A sum of squares for spinless fermions on a graph of six sites and ten bonds

The c are fermion operators, and n = c†c. There are N particles. Enclose the lowest eigenvalue E₀ of
  (a) H = n₁n₂ + n₁n₃ + n₁n₄ + n₂n₃ + n₂n₄ + n₃n₅ + n₃n₆ + n₄n₅ + n₄n₆ + n₅n₆ − (3c†₁c₂ + 3c†₁c₃ + 3c†₁c₄ + 3c†₂c₃ + 3c†₂c₄ + 3c†₃c₅ + 3c†₃c₆ + 3c†₄c₅ + 3c†₄c₆ + 3c†₅c₆ + h.c.); N = 4
  (b) H = 3n₁n₂ + 3n₁n₃ + 3n₁n₄ + 3n₂n₃ + 3n₂n₄ + 3n₃n₅ + 3n₃n₆ + 3n₄n₅ + 3n₄n₆ + 3n₅n₆ − (c†₁c₂ + c†₁c₃ + c†₁c₄ + c†₂c₃ + c†₂c₄ + c†₃c₅ + c†₃c₆ + c†₄c₅ + c†₄c₆ + c†₅c₆ + h.c.); N = 2

Bounds are rounded outwards (lower ones down, upper ones up). Unless stated otherwise, percentages come from the rounded numbers as printed.

(a) The aim is to write the energy as a constant plus squares A†A, whose means cannot be negative. H is unchanged by complex conjugation and the site permutations (1 5 2 6), (1 2) and (3 4). Average the ground state over the group that these generate, and write ≃ between operators that then have equal means. Then H ≃ −12c†₁c₂ − 48c†₁c₃ + 2n₁n₂ + 8n₁n₃. Take
  A₁ = 2c₁ + 2c₂ − 7c₃ + 3c₅ + 3c₆ − n₅c₃ − 6n₅c₄ + 2n₆c₃ − n₆c₄
    A₁†A₁ = 4n₁ + 4n₂ + 49n₃ + 9n₅ + 9n₆ + 15n₃n₅ − 24n₃n₆ + 36n₄n₅ + n₄n₆ − 4n₃n₅n₆ + 12n₄n₅n₆ + (4c†₁c₂ − 14c†₁c₃ + 6c†₁c₅ + 6c†₁c₆ − 14c†₂c₃ + 6c†₂c₅ + 6c†₂c₆ − 21c†₃c₅ − 21c†₃c₆ + 9c†₅c₆ − 2n₅c†₁c₃ − 12n₅c†₁c₄ − 2n₅c†₂c₃ − 12n₅c†₂c₄ + 48n₅c†₃c₄ − 3n₅c†₃c₆ − 18n₅c†₄c₆ + 4n₆c†₁c₃ − 2n₆c†₁c₄ + 4n₆c†₂c₃ − 2n₆c†₂c₄ + 5n₆c†₃c₄ + 6n₆c†₃c₅ − 3n₆c†₄c₅ − 11n₅n₆c†₃c₄ + h.c.) ≃ 26n₁ + 49n₃ + 26c†₁c₂ − 140c†₁c₃ + 48c†₁c₅ + 28n₁n₃ − 36n₁c†₂c₃ + 106n₁c†₃c₄ − 48n₁c†₃c₅ + 8n₁n₂n₃ − 22n₁n₂c†₃c₄
  A₂ = c†₂ + 16c†₃ + 11c†₅ + 13c†₆ − 2n₁c†₃ − 3n₂c†₃ + 4n₂c†₄ − n₅c†₆
    A₂†A₂ = 547 − 60n₁ − 72n₂ − 256n₃ − 146n₅ − 169n₆ + 12n₁n₂ + 60n₁n₃ + 87n₂n₃ − 16n₂n₄ + 25n₅n₆ − 12n₁n₂n₃ − (13c†₂c₃ + 4c†₂c₄ + 11c†₂c₅ + 13c†₂c₆ + 176c†₃c₅ + 208c†₃c₆ + 132c†₅c₆ − 2n₁c†₂c₃ − 22n₁c†₃c₅ − 26n₁c†₃c₆ + 52n₂c†₃c₄ − 33n₂c†₃c₅ − 39n₂c†₃c₆ + 44n₂c†₄c₅ + 52n₂c†₄c₆ − n₅c†₂c₆ − 16n₅c†₃c₆ − 8n₁n₂c†₃c₄ + 2n₁n₅c†₃c₆ + 3n₂n₅c†₃c₆ − 4n₂n₅c†₄c₆ + h.c.) ≃ 547 − 447n₁ − 256n₃ − 264c†₁c₂ − 802c†₁c₃ − 48c†₁c₅ + 37n₁n₂ + 131n₁n₃ + 36n₁c†₂c₃ + 2n₁c†₂c₅ − 104n₁c†₃c₄ + 48n₁c†₃c₅ − 12n₁n₂n₃ + 16n₁n₂c†₃c₄ − 2n₁n₅c†₂c₃
  (Σn − 4) ≃ −4 + 4n₁ + 2n₃, whose mean is 0
Let W = A₁†A₁ + A₂†A₂ + 105(Σn − 4), and compare it with the energy term by term:
operator | coefficient in W | in 20H
c†₁c₂ | 26 − 264 = −238 | −240
c†₁c₃ | −140 − 802 = −942 | −960
n₁n₂ | 37 | 40
n₁n₃ | 28 + 131 = 159 | 160
n₁ | 26 − 447 + 105·4 = −1 | 0
c†₁c₅ | 48 − 48 = 0 | 0
n₁c†₃c₅ | −48 + 48 = 0 | 0
n₃ | 49 − 256 + 105·2 = 3 | 0
n₁c†₃c₄ | 106 − 104 = 2 | 0
n₁c†₂c₃ | −36 + 36 = 0 | 0
n₁n₂n₃ | 8 − 12 = −4 | 0
n₁n₂c†₃c₄ | −22 + 16 = −6 | 0
n₁n₅c†₂c₃ | −2 | 0
n₁c†₂c₅ | 2 | 0
1 | 547 + 105·(−4) = 127 | 0
So 20H ≃ W − 127 + n₁ − 3n₃ − 2c†₁c₂ − 18c†₁c₃ + 3n₁n₂ + n₁n₃ − 2n₁c†₂c₅ − 2n₁c†₃c₄ + 4n₁n₂n₃ + 6n₁n₂c†₃c₄ + 2n₁n₅c†₂c₃. As ⟨W⟩ ≥ 0 and products of n's have means in [0, 1] and the other terms in [−½, ½], E₀ ≥ (−127 − 3 − 1 − 9 − 1 − 1 − 3 − 1)/20 = −73/10 = −7.3.

For an upper bound, take the state (unnormalized; a ket lists its sites' occupations, and its own creation operators stand in the order of those sites):
  5|111100⟩ + 5|111010⟩ + 5|111001⟩ − 5|110110⟩ − 5|110101⟩ − 3|101110⟩ − 3|101101⟩ + 3|011110⟩ + 3|011101⟩ on sites 1, 2, 3, 4, 5 and 6, with ⟨c†₁c₂⟩ = −18/161, ⟨c†₁c₃⟩ = ⟨c†₁c₄⟩ = ⟨c†₂c₃⟩ = ⟨c†₂c₄⟩ = 30/161, ⟨c†₃c₅⟩ = ⟨c†₃c₆⟩ = ⟨c†₄c₅⟩ = ⟨c†₄c₆⟩ = 25/161, ⟨c†₅c₆⟩ = 68/161, ⟨n₁n₂⟩ = 125/161, ⟨n₁n₃⟩ = ⟨n₁n₄⟩ = ⟨n₂n₃⟩ = ⟨n₂n₄⟩ = 93/161, ⟨n₃n₅⟩ = ⟨n₃n₆⟩ = ⟨n₄n₅⟩ = ⟨n₄n₆⟩ = 43/161, ⟨n₅n₆⟩ = 0
This gives −6·(−18/161) − 24·(30/161) − 24·(25/161) − 6·(68/161) = −1620/161 from the hopping and 125/161 + 4·(93/161) + 4·(43/161) = 669/161 from the interaction. So ⟨H⟩ = −951/161 ≤ −5.9068.

Hence −7.3 ≤ E₀ ≤ −5.9068, a gap of 14% of the energy that the trial state gains by hopping (10.062). Numerically (uncertified) E₀ ≈ −5.9234, so the lower bound has 99% of the slack. Of the unrounded lower bound's slack in the ground state, in shares rounded to add up, the squares in turn hold 36%, 4%, and the leftover terms 60%.

(b) Average as before. Then H ≃ −4c†₁c₂ − 16c†₁c₃ + 6n₁n₂ + 24n₁n₃. Take
  A₁ = 4 − 5n₁ − 2n₂ + n₃ − 2n₄ + c†₁c₂ − c†₂c₁ − 3c†₂c₄ − 2c†₃c₁ − 2c†₃c₅ − c†₃c₆ + 7n₂n₃
    A₁†A₁ = 16 − 10n₁ − 11n₂ + 9n₃ − 3n₄ + 4n₅ + n₆ + 18n₁n₂ − 14n₁n₃ + 20n₁n₄ + 87n₂n₃ − n₂n₄ − 4n₃n₄ − 4n₃n₅ − n₃n₆ − 70n₁n₂n₃ − 28n₂n₃n₄ − (3c†₁c₂ + 10c†₁c₃ − 3c†₁c₄ − 4c†₁c₅ − 2c†₁c₆ + 6c†₂c₄ + 10c†₃c₅ + 5c†₃c₆ − 2c†₅c₆ + 2n₁c†₂c₃ − 15n₁c†₂c₄ − 10n₁c†₃c₅ − 5n₁c†₃c₆ + 10n₂c†₁c₃ + 3n₂c†₁c₄ + 10n₂c†₃c₅ + 5n₂c†₃c₆ + 7n₃c†₁c₂ + 4n₃c†₁c₅ + 2n₃c†₁c₆ + 24n₃c†₂c₄ + 2n₃c†₅c₆ − 4n₄c†₁c₃ − 4n₄c†₃c₅ − 2n₄c†₃c₆ − 6c†₁c†₂c₄c₃ − 2c†₁c†₃c₅c₂ − c†₁c†₃c₆c₂ + 2c†₁c†₅c₃c₂ + c†₁c†₆c₃c₂ + 6c†₂c†₅c₄c₃ + 3c†₂c†₆c₄c₃ + h.c.) ≃ 16 − 16n₁ + 6n₃ − 2c†₁c₂ − 56c†₁c₃ + 12c†₁c₅ + 18n₁n₂ + 87n₁n₃ − 4n₃n₄ − 18n₃c†₁c₂ − 28n₃c†₁c₄ − 12n₃c†₁c₅ − 70n₁n₂n₃ − 28n₁n₃n₄
  A₂ = 3c†₁c†₃ + 3c†₂c†₃ − 2c†₃c†₄ − c†₃c†₅ (a Q condition, as squares of pairs c†c† are called)
    A₂†A₂ = 23 − 9n₁ − 9n₂ − 23n₃ − 4n₄ − n₅ + 9n₁n₃ + 9n₂n₃ + 4n₃n₄ + n₃n₅ − (9c†₁c₂ + 6c†₁c₄ + 3c†₁c₅ + 6c†₂c₄ + 3c†₂c₅ + 2c†₄c₅ − 9n₃c†₁c₂ − 6n₃c†₁c₄ − 3n₃c†₁c₅ − 6n₃c†₂c₄ − 3n₃c†₂c₅ − 2n₃c†₄c₅ + h.c.) ≃ 23 − 19n₁ − 27n₃ − 18c†₁c₂ − 28c†₁c₃ − 12c†₁c₅ + 19n₁n₃ + 4n₃n₄ + 18n₃c†₁c₂ + 28n₃c†₁c₄ + 12n₃c†₁c₅
  (Σn − 2) ≃ −2 + 4n₁ + 2n₃, whose mean is 0
Let W = 3A₁†A₁ + 3A₂†A₂ + 26(Σn − 2):
operator | in W | in 16H
c†₁c₂ | 3·(−2) + 3·(−18) = −60 | −64
c†₁c₃ | 3·(−56) + 3·(−28) = −252 | −256
n₁n₂ | 3·18 = 54 | 96
n₁n₃ | 3·87 + 3·19 = 318 | 384
n₁ | 3·(−16) + 3·(−19) + 26·4 = −1 | 0
n₃ | 3·6 + 3·(−27) + 26·2 = −11 | 0
n₁n₂n₃ | 3·(−70) = −210 | 0
n₃n₄ | 3·(−4) + 3·4 = 0 | 0
n₃c†₁c₂ | 3·(−18) + 3·18 = 0 | 0
n₃c†₁c₄ | 3·(−28) + 3·28 = 0 | 0
n₁n₃n₄ | 3·(−28) = −84 | 0
c†₁c₅ | 3·12 + 3·(−12) = 0 | 0
n₃c†₁c₅ | 3·(−12) + 3·12 = 0 | 0
1 | 3·16 + 3·23 + 26·(−2) = 65 | 0
So 16H ≃ W − 65 + n₁ + 11n₃ − 4c†₁c₂ − 4c†₁c₃ + 42n₁n₂ + 66n₁n₃ + 210n₁n₂n₃ + 84n₁n₃n₄. Thus E₀ ≥ (−65 − 2 − 2)/16 = −69/16 = −4.3125.

For an upper bound, take the state:
  |101000⟩ + |100100⟩ + 3|100010⟩ + 3|100001⟩ + |011000⟩ + |010100⟩ + 3|010010⟩ + 3|010001⟩ + |001010⟩ + |001001⟩ + |000110⟩ + |000101⟩ on sites 1, 2, 3, 4, 5 and 6, with ⟨c†₁c₂⟩ = ⟨c†₅c₆⟩ = 5/11, ⟨c†₁c₃⟩ = ⟨c†₁c₄⟩ = ⟨c†₂c₃⟩ = ⟨c†₂c₄⟩ = ⟨c†₃c₅⟩ = ⟨c†₃c₆⟩ = ⟨c†₄c₅⟩ = ⟨c†₄c₆⟩ = 3/22, ⟨n₁n₂⟩ = ⟨n₅n₆⟩ = 0, ⟨n₁n₃⟩ = ⟨n₁n₄⟩ = ⟨n₂n₃⟩ = ⟨n₂n₄⟩ = ⟨n₃n₅⟩ = ⟨n₃n₆⟩ = ⟨n₄n₅⟩ = ⟨n₄n₆⟩ = 1/44
This gives −4·(5/11) − 16·(3/22) = −4 from the hopping and 24·(1/44) = 6/11 from the interaction. So ⟨H⟩ = −38/11 ≤ −3.4545.

Hence −4.3125 ≤ E₀ ≤ −3.4545, a gap of 21% of the energy that the trial state gains by hopping (4). Numerically E₀ ≈ −3.4641, so the lower bound has 99% of the slack. The squares hold 44%, 19%, and the leftover terms 37%.